Bounds from concavity in the extended Hubbard model on the ladder with unequal legs at n = 1

Spin-½ electrons move on an infinite one-dimensional lattice with sites A and B in each cell. Each cell's bonds, with the far end's cell offset in brackets, are of three types:
  α (one leg): A–A(1), with t = 1, V = −0.5
  β (the other leg): B–B(1), with t = 0.8, V = −0.4
  γ (rungs): A–B, with t = 0.5, V = −0.25
Each site has three bonds.

  H = Σ_bonds [−t T_ij + V q_i q_j] + Σ_sites (U/2) q_i²,

with T_ij = Σ_σ (c†_iσ c_jσ + h.c.) and q_i = n_i − 1. Here U = 4. There is n = 1 electron per site, and e is the ground-state energy per site. Let x = 0.8 be the hopping on the β bonds. What do energy bounds at other values of x prove about w = ⟨∂H/∂x⟩ per site, in any ground state at x = 0.8?

Bounds on e and w are rounded outwards (lower ones down, upper ones up). Gaps come from the printed numbers.

Here w = −0.5⟨T_ij on β bonds⟩, averaged over equivalent terms. The ground state at x = 0.8 is a trial state at any other x, so e(x) ≤ e(0.8) + (x − 0.8)w. A lower bound at a larger x therefore limits w from below, and one at a smaller x from above.

Lower bounds come from Anderson's argument. In a symmetry-averaged state equivalent terms have equal means, so one cell of H has the same mean as any cluster operator h with the same total coefficient for each type of term. That mean is at least the lowest level of h over all particle numbers. The coefficients are optimized on the sites A0 B0 A1 B1, and then on A0 B0 A1 B1 A2 B2 A3 B3, there with T_ij and S_i·S_j allowed on further pairs (S_i the spin at i), in 6 s a point. Sites are named by position, so B1 is site B of cell 1. Upper bounds are from matrix-product states of bond dimension up to 56. The gap between the two is given relative to the energy that the upper bound gains over uncorrelated sites, filled at random so as to minimize just the on-site terms. These have energy 0.

At x = 0.8, with sites numbered from 1 as listed, the coefficients on four sites round to
  h = −T_13 − 0.8 T_24 − 0.5(T_12 + T_34)/2 + 2(q_1² + q_3²)/2 + 2(q_2² + q_4²)/2 − 0.5 q_1 q_3 − 0.4 q_2 q_4 − 0.25(q_1 q_2 + q_3 q_4)/2.
With 0, 1, 2, … electrons the lowest levels are about 2.85, 1.27, −0.17, −1.09, −1.920, −1.09, −0.17, 1.27, 2.85. The proved minimum gives e ≥ −1.9201/2 ≥ −0.961.

At x = 1.6, the coefficients on four sites round to
  h = −T_13 − 1.6 T_24 − 0.5(T_12 + T_34)/2 + 2(q_1² + q_3²)/2 + 2(q_2² + q_4²)/2 − 0.5 q_1 q_3 − 0.4 q_2 q_4 − 0.25(q_1 q_2 + q_3 q_4)/2.
The levels are about 2.85, 0.69, −1.08, −2.31, −3.332, −2.31, −1.08, 0.69, 2.85. The proved minimum gives e ≥ −3.3321/2 ≥ −1.667.

The table's other lower bounds, including all those on 8 sites, come from separate certificates that are not shown. Unless stated otherwise, what follows uses the better lower bound in each row.
x | lower bound, 4 sites | lower bound, 8 sites | upper bound | gap
0 | −0.586 | −0.354 | – | –
0.2 | −0.607 | −0.362 | – | –
0.4 | −0.688 | −0.398 | −0.352 | 13%
0.6 | −0.811 | −0.461 | – | –
0.8 | −0.961 | −0.546 | −0.476 | 15%
1.2 | −1.300 | −0.762 | – | –
1.6 | −1.667 | −1.010 | −0.868 | 16%
2.4 | −2.431 | −1.539 | – | –
3.2 | −3.212 | −2.086 | – | –

The chords from x = 0.8 are:
  to 0: w ≤ (−0.476 + 0.354)/0.8 ≤ −0.152
  to 0.2: w ≤ (−0.476 + 0.362)/0.6 ≤ −0.190
  to 0.4: w ≤ (−0.476 + 0.398)/0.4 ≤ −0.195
  to 0.6: w ≤ (−0.476 + 0.461)/0.2 ≤ −0.075
  to 1.2: w ≥ (−0.762 + 0.476)/0.4 ≥ −0.715
  to 1.6: w ≥ (−1.010 + 0.476)/0.8 ≥ −0.668
  to 2.4: w ≥ (−1.539 + 0.476)/1.6 ≥ −0.665
  to 3.2: w ≥ (−2.086 + 0.476)/2.4 ≥ −0.671
So −0.665 ≤ w ≤ −0.195, from x = 2.4 and 0.4. The trial state has −0.395 (uncertified). With four sites the range is −1.140 to 0.138. The short chord to 1.2 is not the best, and over so small a step the gap 0.07 amounts to 0.18 in w.

At x = 0.4 the best chords go to 0.8 and 0: w ≥ (−0.546 + 0.352)/0.4 ≥ −0.485 and w ≤ (−0.352 + 0.354)/0.4 ≤ 0.005, against −0.211 in the trial state.
At x = 1.6 the best chords go to 3.2 and 0.6: w ≥ (−2.086 + 0.868)/1.6 ≥ −0.762 and w ≤ (−0.868 + 0.461) ≤ −0.407, against −0.550 in the trial state.
These two ranges overlap, so they do not prove that w changes at all. Concavity also fills in the table: e(1) is at least the average of −0.546 and −0.762, so at least −0.654, and at most −0.476 + 0.2 × (−0.195) ≤ −0.515.